Sturmian bounds for H₁₃¹²⁺ as a centred hexagonal prism

Nucleus 1 (charge 1) is at (0,0,0); nuclei 2–7 (charge 1) are at height z = 2.4, 2 from the z axis, at azimuths 0°, 60°, …, 300°; nuclei 8–13 (charge 1) are at height z = −2.4, 2 from the z axis, at azimuths 0°, 60°, …, 300°. They are held fixed. An electron in ℝ³, at distances r₁, …, r₁₃ from them, has H = −½Δ − 1/r₁ − … − 1/r₁₃ in atomic units. We enclose its ground energy E.

Bounds are rounded outwards (lower ones down, upper ones up), and the ratios Mv/v up for E's lower bound and down for its upper one. Gaps and percentages of −E come from the printed bounds.

The point group D₆h makes the sites within {2–13} equivalent. The table gives the distances Rᵢⱼ, the potential of the other charges Zⱼ, and ⟨H⟩ (rounded up) in each nucleus's own 1s orbital. Distances, overlaps and matrices are shown rounded, but used unrounded.
site | to 1 | to 2–13 | Σ Zⱼ/Rᵢⱼ | 1s energy
1 | – | 3.12 (×12) | 3.84 | −4.31
2 | 3.12 | 2 (×2), 3.46 (×2), 4, 4.8, 5.2 (×2), 5.92 (×2), 6.25 | 3.24 | −3.67
Site 1 gives E ≤ −4.31, and merging all 13 units of charge gives E ≥ −84.5.

In the inner product of −½Δ + k²/2, k/rᵢ = Σₙ Pᵢₙ/n, where Pᵢₙ projects on the n² Sturmians of shell n about site i (hydrogen orbitals, all with exponent k). So H ≥ −k²/2 exactly when K = Σ ZᵢPᵢₙ/n is at most k (Birman–Schwinger). Past shell N, replacing 1/n by 1/(N+1) raises K and gives a lower bound on E, while replacing it by 0 gives an upper bound. As Σₙ Pᵢₙ = 1, either leaves a finite matrix.

For N = 1, K ≤ 6.5 + ½Σ ZᵢPᵢ₁, and that sum's nonzero eigenvalues are those of Mᵢⱼ = S(Rᵢⱼ)Zⱼ, with the overlap S(R) = (1+kR)e^(−kR). For a positive v, the top one lies between the least and greatest (Mv)ᵢ/vᵢ (Collatz–Wielandt). At k = 7.1, S(2) = 1.0×10⁻⁵ and the rest are under 0.0005. With v = 1 the greatest ratio is 1.001. So K ≤ 6.5 + 1.001/2 ≤ 7.1, and E ≥ −25.205.
For the upper bound, K ≥ Σ ZᵢPᵢ₁. At k = 1.5, S(2) = 0.199, S(3.12) = 0.052, S(3.46) = 0.034, S(4) = 0.017, S(4.8) = 0.0061, S(5.2) = 0.0036, S(5.92) = 0.0014 and S(6.25) = 0.00088. Here are M, with its columns summed over equivalent sites, and a v:
M | 1 | 2–13 | v | Mv/v
1 | 1 | 0.629 | 1 | 1.629
2 | 0.052 | 1.501 | 1 | 1.553
So K reaches 1.553 ≥ 1.5, and E ≤ −1.125.

More shells, with k tuned, give these bounds in interval arithmetic. Only functions invariant under D₆h are needed, as the ground state is positive.
N | functions | tail 13/(N+1) | lower | upper | gap/(−E) | time
1 | 2 | 13/2 | −24.6 | −1.1 | 534% | 30 ms
2 | 6 | 13/3 | −12.6 | −1.7 | 248% | 30 ms
3 | 14 | 13/4 | −8.03 | −2.37 | 129% | 30 ms
4 | 26 | 13/5 | −5.95 | −2.91 | 69% | 30 ms
6 | 68 | 13/7 | −4.62 | −3.88 | 17% | 40 ms
8 | 142 | 13/9 | −4.44 | −4.32 | 2.7% | 80 ms
12 | 418 | 1 | −4.406 | −4.390 | 0.36% | 0.4 s
16 | 924 | 13/17 | −4.4022 | −4.3966 | 0.13% | 1.6 s
20 | 1728 | 13/21 | −4.4011 | −4.3981 | 0.068% | 7.5 s
From N = 12 to 20 the gap falls like N^−3.3. The upper bound passes site 1's −4.31 by N = 8. An uncertified Ritz calculation in 559 Gaussians gives −4.3999.

A cut only misprices the weight beyond it. Here, uncertified, are the N = 20 trial state's weights ⟨Pᵢₙ⟩ in percent, the Gaussians' ⟨1/rᵢ⟩ = −∂E/∂Zᵢ, and the same derivative of the N = 2 lower bound.
site | n=1 | 2 | 3 | 4 | 5 | 6 | 7 | 8 | n>8 | ⟨1/rᵢ⟩ | at N=2
1 | 26.3 | 28.8 | 19.7 | 13.4 | 8.0 | 2.7 | 0.5 | 0.2 | 0.4 | 0.870 | 1.67
2 | 1.0 | 2.9 | 7.2 | 14.1 | 20.8 | 22.3 | 16.1 | 8.0 | 7.6 | 0.334 | 1.94
So ⟨−½Δ⟩ ≈ −4.400 + 0.870 + 12×0.334 ≈ 0.48. Cutting only some sites from 12 shells to 2 drops the lower bound from −4.406 to −12.51 for {2–13} (184% of −E) and −4.478 for {1} (1.6%).

Changing the charge of {2–13}, at N = 12:
charge | E
0.25 | [−1.4614, −1.4551]
0.5 | [−2.4308, −2.4229]
0.75 | [−3.4105, −3.4008]
1 | [−4.406, −4.390]
1.25 | [−5.428, −5.392]
1.5 | [−6.51, −6.39]
E is concave in it, with slope −12⟨1/r₂⟩. So the chords from 1 to 0.5 and 1.25 prove 0.32 ≤ ⟨1/r₂⟩ ≤ 0.346.